Local energies for the quantum dimer model on a graph of twelve sites and 22 bonds

The bonds ⟨ij⟩ are 1–2, 1–3, 2–3, 2–4, 2–5, 3–5, 3–6, 4–5, 4–7, 5–6, 5–7, 5–8, 6–8, 7–8, 7–9, 7–10, 8–10, 8–11, 9–10, 9–12, 10–11, 10–12. The states are the coverings of all sites by disjoint bonds. Each way of re-pairing two dimers has amplitude −t, and adds v to the energy of the covering that allows it. Enclose the lowest eigenvalue E₀ for
  (a) t = 1; v = −4
  (b) t = 3; v = −1
  (c) t = 1; v = 3

Bounds are rounded outwards (lower ones down, upper ones up). Percentages come from the rounded numbers as printed.

(a) No off-diagonal element is positive, so by Perron–Frobenius some ground state is nonnegative and has every symmetry. The amplitudes are ψ₁ on [1–2 3–5 4–7 6–8 9–12 10–11], ψ₂ on [1–2 3–6 4–5 7–8 9–12 10–11], ψ₃ on [1–2 3–6 4–5 7–9 8–11 10–12], ψ₄ on [1–2 3–6 4–5 7–10 8–11 9–12], ψ₅ on [1–2 3–6 4–7 5–8 9–12 10–11], ψ₆ on [1–3 2–4 5–6 7–8 9–12 10–11], ψ₇ on [1–3 2–4 5–6 7–9 8–11 10–12], ψ₈ on [1–3 2–4 5–6 7–10 8–11 9–12], ψ₉ on [1–3 2–4 5–7 6–8 9–12 10–11], ψ₁₀ on [1–3 2–5 4–7 6–8 9–12 10–11]. On the amplitudes, H acts as
  (Hψ)₁ = −8ψ₁ − ψ₅ − ψ₁₀
  (Hψ)₂ = −8ψ₂ − ψ₄ − ψ₅
  (Hψ)₃ = −4ψ₃ − ψ₄
  (Hψ)₄ = −ψ₂ − ψ₃ − 8ψ₄
  (Hψ)₅ = −ψ₁ − ψ₂ − 8ψ₅
  (Hψ)₆ = −8ψ₆ − ψ₈ − ψ₉
  (Hψ)₇ = −4ψ₇ − ψ₈
  (Hψ)₈ = −ψ₆ − ψ₇ − 8ψ₈
  (Hψ)₉ = −ψ₆ − 8ψ₉ − ψ₁₀
  (Hψ)₁₀ = −ψ₁ − ψ₉ − 8ψ₁₀
The row sums are −10, −10, −5, −10, −10, −10, −5, −10, −10, −10, so E₀ ≥ −10 (Gershgorin).

For any positive ψ, the lowest level is a weighted average of the entry-by-entry ratios Hψ/ψ, as the overlap of ψ with that nonnegative ground state shows. So the least ratio is a lower bound (Barta), while ⟨H⟩ is an upper bound. ψ = (11, 8, 1, 5, 10, 8, 1, 5, 10, 11) gives Hψ = (−109, −79, −9, −49, −99, −79, −9, −49, −99, −109), with ratios of about −9.91, −9.875, −9, −9.8, −9.9, −9.875, −9, −9.8, −9.9, −9.91. The least gives E₀ ≥ −109/11 ≥ −9.9091, and ⟨H⟩ = (−1199 − 632 − 9 − 245 − 990 − 632 − 9 − 245 − 990 − 1199)/(121 + 64 + 1 + 25 + 100 + 64 + 1 + 25 + 100 + 121) = −3075/311 ≤ −9.8874.

ψ = (82, 56, 6, 33, 73, 56, 6, 33, 73, 82) gives Hψ = (−811, −554, −57, −326, −722, −554, −57, −326, −722, −811), with ratios of about −9.89, −9.89, −9.5, −9.88, −9.89, −9.89, −9.5, −9.88, −9.89, −9.89. The least gives E₀ ≥ −277/28 ≥ −9.8929, and ⟨H⟩ = (−66502 − 31024 − 342 − 10758 − 52706 − 31024 − 342 − 10758 − 52706 − 66502)/(6724 + 3136 + 36 + 1089 + 5329 + 3136 + 36 + 1089 + 5329 + 6724) ≤ −9.8891.

Hence −9.8929 ≤ E₀ ≤ −9.8891, a gap of 0.20% of the trial energy's depth below the best unsymmetrized configuration (at −8). Numerically (uncertified) E₀ ≈ −9.88925, so the lower bound has 96% of the slack.

(b) Now
  (Hψ)₁ = −2ψ₁ − 3ψ₅ − 3ψ₁₀
  (Hψ)₂ = −2ψ₂ − 3ψ₄ − 3ψ₅
  (Hψ)₃ = −ψ₃ − 3ψ₄
  (Hψ)₄ = −3ψ₂ − 3ψ₃ − 2ψ₄
  (Hψ)₅ = −3ψ₁ − 3ψ₂ − 2ψ₅
  (Hψ)₆ = −2ψ₆ − 3ψ₈ − 3ψ₉
  (Hψ)₇ = −ψ₇ − 3ψ₈
  (Hψ)₈ = −3ψ₆ − 3ψ₇ − 2ψ₈
  (Hψ)₉ = −3ψ₆ − 2ψ₉ − 3ψ₁₀
  (Hψ)₁₀ = −3ψ₁ − 3ψ₉ − 2ψ₁₀
The row sums are −8, −8, −4, −8, −8, −8, −4, −8, −8, −8, so E₀ ≥ −8.

ψ = (14, 11, 4, 8, 13, 11, 4, 8, 13, 14) gives Hψ = (−109, −85, −28, −61, −101, −85, −28, −61, −101, −109), with ratios of about −7.79, −7.73, −7, −7.625, −7.77, −7.73, −7, −7.625, −7.77, −7.79. The least gives E₀ ≥ −109/14 ≥ −7.7858, and ⟨H⟩ = (−1526 − 935 − 112 − 488 − 1313 − 935 − 112 − 488 − 1313 − 1526)/(196 + 121 + 16 + 64 + 169 + 121 + 16 + 64 + 169 + 196) = −2187/283 ≤ −7.7279.

ψ = (90, 67, 21, 46, 82, 67, 21, 46, 82, 90) gives Hψ = (−696, −518, −159, −356, −635, −518, −159, −356, −635, −696), with ratios of about −7.73, −7.73, −7.57, −7.74, −7.74, −7.73, −7.57, −7.74, −7.74, −7.73. The least gives E₀ ≥ −635/82 ≥ −7.7440, and ⟨H⟩ = (−62640 − 34706 − 3339 − 16376 − 52070 − 34706 − 3339 − 16376 − 52070 − 62640)/(8100 + 4489 + 441 + 2116 + 6724 + 4489 + 441 + 2116 + 6724 + 8100) ≤ −7.7334.

Hence −7.7440 ≤ E₀ ≤ −7.7334, a gap of 0.18% of the trial energy's depth below the best unsymmetrized configuration (at −2). Numerically E₀ ≈ −7.7336, so the lower bound has 98% of the slack.

(c) Now
  (Hψ)₁ = 6ψ₁ − ψ₅ − ψ₁₀
  (Hψ)₂ = 6ψ₂ − ψ₄ − ψ₅
  (Hψ)₃ = 3ψ₃ − ψ₄
  (Hψ)₄ = −ψ₂ − ψ₃ + 6ψ₄
  (Hψ)₅ = −ψ₁ − ψ₂ + 6ψ₅
  (Hψ)₆ = 6ψ₆ − ψ₈ − ψ₉
  (Hψ)₇ = 3ψ₇ − ψ₈
  (Hψ)₈ = −ψ₆ − ψ₇ + 6ψ₈
  (Hψ)₉ = −ψ₆ + 6ψ₉ − ψ₁₀
  (Hψ)₁₀ = −ψ₁ − ψ₉ + 6ψ₁₀
The row sums are 4, 4, 2, 4, 4, 4, 2, 4, 4, 4, so E₀ ≥ 2.

ψ = (1, 1, 5, 2, 1, 1, 5, 2, 1, 1) gives Hψ = (4, 3, 13, 6, 4, 3, 13, 6, 4, 4), with ratios 4, 3, 2.6, 3, 4, 3, 2.6, 3, 4, 4. The least gives E₀ ≥ 13/5 = 2.6, and ⟨H⟩ = (4 + 3 + 65 + 12 + 4 + 3 + 65 + 12 + 4 + 4)/(1 + 1 + 25 + 4 + 1 + 1 + 25 + 4 + 1 + 1) = 11/4 = 2.75.

ψ = (1, 3, 20, 7, 2, 3, 20, 7, 2, 1) gives Hψ = (3, 9, 53, 19, 8, 9, 53, 19, 8, 3), with ratios of about 3, 3, 2.65, 2.71, 4, 3, 2.65, 2.71, 4, 3. The least gives E₀ ≥ 2.65, and ⟨H⟩ = (3 + 27 + 1060 + 133 + 16 + 27 + 1060 + 133 + 16 + 3)/(1 + 9 + 400 + 49 + 4 + 9 + 400 + 49 + 4 + 1) = 1239/463 ≤ 2.6761.

Hence 2.65 ≤ E₀ ≤ 2.6761, a gap of 8.1% of the trial energy's depth below the best unsymmetrized configuration (at 3). Numerically E₀ ≈ 2.6665, so the lower bound has 63% of the slack.